An electron in a plane with charges 4 and −3 at a separation of 0.4: a moment bootstrap for the energy, and which identities to add

An electron moves in the xz plane around two fixed point charges on the z axis: A, of charge 4, at z = −0.2, and B, of charge −3, at z = 0.2. Its distances are a from A and b from B. E is the ground-state energy. In atomic units, without the constant Coulomb energy between A and B,
  H = −∇²/2 + V, with V = 3/b − 4/a.
A large variational calculation gives E ≈ −24.3263 (computed), and the continuum starts at 0. The task is to prove a lower bound without a basis set.

Use the elliptic coordinates λ = 5(a + b)/2 and μ = 5(a − b)/2, and let p = λ² − μ², so that λ ≥ 1, −1 ≤ μ ≤ 1 and V = 35μ/p − 5λ/p. The lowest state is unique and has no nodes, so it is a function of λ and μ. With Δ = ∇²,
  |∇λ|² = 25(λ² − 1)/p, |∇μ|² = 25(1 − μ²)/p, ∇λ·∇μ = 0, Δλ = 25λ/p, Δμ = −25μ/p.

Let ψ be the lowest state, ⟨X⟩ the mean of X with weight |ψ|², and g = ∇ ln ψ. For any function f, ⟨f(H − E)⟩ = 0, which after integrating by parts reads
  ⟨f|g|²/2 + f(V − E) − Δf/4⟩ = 0.
For any vector field Y, integrating by parts gives
  ⟨Y·g + div Y/2⟩ = 0,
where div(h∇v) = ∇h·∇v + hΔv. Here Y and ∇f must stay bounded near the charges, have no jumps, and grow at most like a power, so that no boundary term is left. The bootstrap keeps a few of these identities, forgets that they come from a wave function, and allows any probability distribution of the configuration and of g that satisfies them. The bound is the lowest energy of any allowed distribution. An identity that this distribution already satisfies can't improve it alone. One that it violates may not either, if other distributions tie with it. To prove a bound, add the identities with multipliers, so that f and Y become sums. Completing the square in g gives
  ⟨f(V − E) − Δf/4 + div Y/2 − |Y|²/(2f)⟩ ≤ 0, provided that f ≥ 0.
So if the function in these brackets is nowhere negative with E₀ in place of E, then (E − E₀)⟨f⟩ ≥ 0, and E ≥ E₀. “Proved” means that this was verified rigorously for all configurations by Bernstein subdivision. Proved bounds are rounded down, and the gaps and their percentages come from the bounds and E as printed. Limits are for ε → 0⁺, and a vanishing probability can still add to a mean that is large there. The distributions are rounded, so they meet even the kept identities only to within about 3% of their terms.

Each round scans a list of 28 simple identities for single additions, taking each f with its matching Y. It also looks for groups, by adding all the identities up to some degree and, if they gain, dropping the least useful in turn. It sets aside additions that gain too little, are numerically doubtful, or would bring more than 6 new identities or 17 in all. Of the rest it keeps the one with the largest estimate of ln(old gap/new gap)/(n + 1), even if another has a better bound. Here n is the number of identities added, and the gap is to the computed E. Any other additions shown are picked afterwards, and only if their bounds are worse and don't nearly tie. The tests on the distributions also come afterwards, and play no part in the choice.

Start with (1) and (2):
  (1) f = 1: ⟨|g|²⟩/2 + 35⟨μ/p⟩ − 5⟨λ/p⟩ − E = 0.
  (2) Y = ∇λ: ⟨∇λ·g⟩ + 25⟨λ/p⟩/2 = 0.
With f = 1 and Y = 3.2∇λ, E ≥ −128 is proved, which leaves a gap of 100 to the computed E.
The allowed distribution with the lowest energy is about this one (computed), which no wave function has:
  probability 1 at λ = 1/ε + 1, μ = 0 (far away, in the midplane), with g = −3.2∇λ
  probability 13ε at λ = 1, μ = ε − 1 (at A), with g = −3.2∇λ

Round 1. Some of the candidate identities, tested on this distribution with E = −128:
  (3) Y = ∇μ: ⟨∇μ·g⟩ − 25⟨μ/p⟩/2 = 0.
    Here the left side is 0 + 81.3 ≈ 81.3.
  (4) Y = μ∇λ: ⟨μ∇λ·g⟩ + 25⟨λμ/p⟩/2 = 0.
    Here the left side is 0 − 81.3 ≈ −81.3.
  (5) f = μ: ⟨μ|g|²⟩/2 + 25⟨μ/p⟩/4 − 5⟨λμ/p⟩ + 35⟨μ²/p⟩ − E⟨μ⟩ = 0.
    Here the left side is 0 − 41 + 33 + 228 + 0 ≈ 220.
Adding identities to those kept so far would give (computed):
  (3): E ≥ −28
  (4): no gain (meaning under about 1% of what is left to gain)
  (4) and (5): E ≥ −110
Keep (3). With f = 1 and Y = 1.51∇λ + 1.7∇μ, E ≥ −28.6 is proved, which leaves a gap of 4.3.
The allowed distribution with the lowest energy is about this one (computed), which no wave function has:
  probability 0.55 at λ = 1/ε + 1, μ = 1 (far away, on the axis, on the side of B), with g = −1.51∇λ − 1.7∇μ
  probability 0.45 at λ = 1, μ = −0.86 (between A and B, 0.028 from A), with g = −1.51∇λ − 1.7∇μ

Round 2. Some of the candidate identities, tested on this distribution with E = −28.6:
  (6) f = λ: ⟨λ|g|²⟩/2 − 25⟨λ/p⟩/4 − 5⟨λ²/p⟩ + 35⟨λμ/p⟩ − E⟨λ⟩ = 0.
    Here the left side tends to +∞.
  (4) as above.
    Here the left side is −20.8 − 18.6 ≈ −39.4.
  (5) as above.
    Here the left side is 1.7 − 9.3 + 7.4 + 44.7 + 4.7 ≈ 49.2.
  (7) Y = λ∇λ: ⟨λ∇λ·g⟩ + 25⟨λ²/p⟩ − 25⟨1/p⟩/2 = 0.
    Here the left side tends to −∞.
  (8) Y = λμ∇μ: ⟨λμ∇μ·g⟩ + 25⟨λ/p⟩/2 − 25⟨λμ²/p⟩ = 0.
    Here the left side is 16.4 + 21.6 − 32.0 ≈ 6.0.
Adding identities to those kept so far would give (computed):
  (4): no gain
  (6) and (7): E ≥ −25.2
  (4) and (5): E ≥ −27.9
  (8): E ≥ −27.9
  (5) and (6): E ≥ −24.7
Keep (5) and (6). Leaving one of them out would give, for example (computed):
  (6) alone: E ≥ −25.2
  (5) alone: no gain
With f = 1 + 0.056λ − 0.065μ and Y = 1.761∇λ + 1.823∇μ, E ≥ −24.7 is proved, which leaves a gap of 0.37.
The allowed distribution with the lowest energy is about this one (computed), which no wave function has:
  probability 0.598 at λ = 1.416, μ = −0.67 (0.15 from A), with g = −1.57∇λ − 1.62∇μ
  probability 0.19 at λ = 1, μ = −0.87 (between A and B, 0.026 from A), with g = −1.58∇λ − 1.64∇μ
  probability 0.18 at λ = 1.2, μ = −1 (on the axis, 0.040 from A), with g = −1.56∇λ − 1.61∇μ
  probability 0.032 at λ = 3, μ = 0.9 (0.42 from B), with g = −1.59∇λ − 1.64∇μ

Round 3. Some of the candidate identities, tested on this distribution with E = −24.7:
  (9) Y = λμ∇λ: ⟨λμ∇λ·g⟩ + 25⟨λ²μ/p⟩ − 25⟨μ/p⟩/2 = 0.
    Here the left side is 19.5 − 43.8 + 16.8 ≈ −7.5.
  (7) as above.
    Here the left side is −33.6 + 54.4 − 19.7 ≈ 1.1.
  (10) Y = λ∇μ: ⟨λ∇μ·g⟩ − 25⟨λμ/p⟩/2 = 0.
    Here the left side is −20.0 + 19.1 ≈ −0.9.
Adding identities to those kept so far would give (computed):
  (9): E ≥ −24.59
  (7): no gain
  (10): no gain
Keep (9). With f = 1 + 0.066λ − 0.085μ and Y = (1.7745 − 0.036λμ)∇λ + 1.8633∇μ, E ≥ −24.59 is proved, which leaves a gap of 0.26.
The allowed distribution with the lowest energy is about this one (computed), which no wave function has:
  probability 0.42 at λ = 1.51, μ = −1 (on the axis, 0.10 from A), with g = −1.54∇λ − 1.57∇μ
  probability 0.32 at λ = 1, μ = −0.64 (between A and B, 0.072 from A), with g = −1.6∇λ − 1.66∇μ
  probability 0.26 at λ = 1.569, μ = −0.42 (0.23 from A), with g = −1.58∇λ − 1.64∇μ
  probability 1.3ε at λ = 1, μ = ε − 1 (at A), with g = −1.57∇λ − 1.62∇μ

Round 4. Some of the candidate identities, tested on this distribution with E = −24.59:
  (4) as above.
    Here the left side is 18.9 − 19.6 ≈ −0.7.
  (11) f = μ²: ⟨μ²|g|²⟩/2 − 25⟨1/p⟩/2 + 25⟨μ²/p⟩ − 5⟨λμ²/p⟩ + 35⟨μ³/p⟩ − E⟨μ²⟩ = 0.
    Here the left side is 18.4 − 20.4 + 30.5 − 7.0 − 39.5 + 14.7 ≈ −3.3.
  (12) Y = μ²∇λ: ⟨μ²∇λ·g⟩ + 25⟨λμ²/p⟩/2 = 0.
    Here the left side is −17.3 + 17.5 ≈ 0.2.
  (7) as above.
    Here the left side is −34.7 + 55.5 − 20.4 ≈ 0.4.
  (13) Y = μ²∇μ: ⟨μ²∇μ·g⟩ + 25⟨μ/p⟩ − 75⟨μ³/p⟩/2 = 0.
    Here the left side is −6.1 − 34.3 + 42.3 ≈ 1.9.
  (14) f = λμ: ⟨λμ|g|²⟩/2 + 35⟨λμ²/p⟩ − 5⟨λ²μ/p⟩ − E⟨λμ⟩ = 0.
    Here the left side is −31.4 + 49.0 + 9.3 − 24.8 ≈ 2.1.
  (10) as above.
    Here the left side is −19.3 + 19.6 ≈ 0.3.
Adding identities to those kept so far would give (computed):
  (4), (11) and (12): E ≥ −24.466
  (7): no gain
  (13): E ≥ −24.550
  (14): E ≥ −24.584
  (10): E ≥ −24.585
Keep (4), (11) and (12). Leaving one of them out would give, for example (computed):
  (4) and (11) alone: E ≥ −24.574
  (4) and (12) alone: E ≥ −24.580
With f = 1 + 0.06λ − 0.143μ − 0.046μ² and Y = (1.731 − 0.17μ − 0.023λμ − 0.11μ²)∇λ + 1.894∇μ, E ≥ −24.47 is proved, which leaves a gap of 0.14.
The allowed distribution with the lowest energy is about this one (computed), which no wave function has:
  probability 0.57 at λ = 1.518, μ = −0.92 (0.12 from A), with g = −1.54∇λ − 1.6∇μ
  probability 0.16 at λ = 1, μ = −0.92 (between A and B, 0.016 from A), with g = −1.58∇λ − 1.64∇μ
  probability 0.14 at λ = 1, μ = −0.27 (between A and B, 0.15 from A), with g = −1.62∇λ − 1.73∇μ
  probability 0.13 at λ = 1.537, μ = −0.28 (0.25 from A), with g = −1.58∇λ − 1.68∇μ

Round 5. Some of the candidate identities, tested on this distribution with E = −24.47:
  (15) Y = μ∇μ: ⟨μ∇μ·g⟩ + 25⟨1/p⟩/2 − 25⟨μ²/p⟩ = 0.
    Here the left side is 10.5 + 20.5 − 30.7 ≈ 0.3.
  (10) as above.
    Here the left side is −19.6 + 19.6 ≈ 0.0.
  (16) f = λ²: ⟨λ²|g|²⟩/2 + 25⟨1/p⟩/2 − 25⟨λ²/p⟩ − 5⟨λ³/p⟩ + 35⟨λ²μ/p⟩ − E⟨λ²⟩ = 0.
    Here the left side is 60.0 + 20.5 − 55.7 − 13.8 − 65.3 + 47.0 ≈ −7.3.
  (17) f = μ³: ⟨μ³|g|²⟩/2 − 75⟨μ/p⟩/2 + 225⟨μ³/p⟩/4 − 5⟨λμ³/p⟩ + 35⟨μ⁴/p⟩ − E⟨μ³⟩ = 0.
    Here the left side is −17.7 + 51.6 − 63.0 + 6.4 + 36.0 − 14.0 ≈ −0.7.
  (18) f = λ³: ⟨λ³|g|²⟩/2 + 75⟨λ/p⟩/2 − 225⟨λ³/p⟩/4 − 5⟨λ⁴/p⟩ + 35⟨λ³μ/p⟩ − E⟨λ³⟩ = 0.
    Here the left side is 86 + 70 − 156 − 18 − 81 + 68 ≈ −31.
  (13) as above.
    Here the left side is −8.2 − 34.4 + 42.0 ≈ −0.6.
  (19) Y = μ³∇λ: ⟨μ³∇λ·g⟩ + 25⟨λμ³/p⟩/2 = 0.
    Here the left side is 15.4 − 16.0 ≈ −0.6.
  (7) as above.
    Here the left side is −34.5 + 55.7 − 20.5 ≈ 0.7.
Adding identities to those kept so far would give (computed):
  (15): E ≥ −24.463
  (13): E ≥ −24.459
  (10), (15), (16), (17), (18) and (19): E ≥ −24.358
  (7): no gain
Keep (10), (15), (16), (17), (18) and (19). Leaving one of them out would give, for example (computed):
  (10), (15), (16), (17) and (18) alone: E ≥ −24.371
  (10), (15), (16), (17) and (19) alone: E ≥ −24.426
With f = 1 + 0.1159λ − 0.0885μ − 0.0314λ² − 0.094μ² + 0.0036λ³ − 0.03μ³ and Y = (1.69344 − 0.14μ − 0.103μ² − 0.04μ³)∇λ + (1.82658 + 0.15λ + 0.15μ)∇μ, E ≥ −24.36 is proved, which leaves a gap of 0.034.
One more round was tried, but did not end in a better proved bound.

With 15 identities, the gap is 0.033% of the first one, and 0.14% of the binding energy.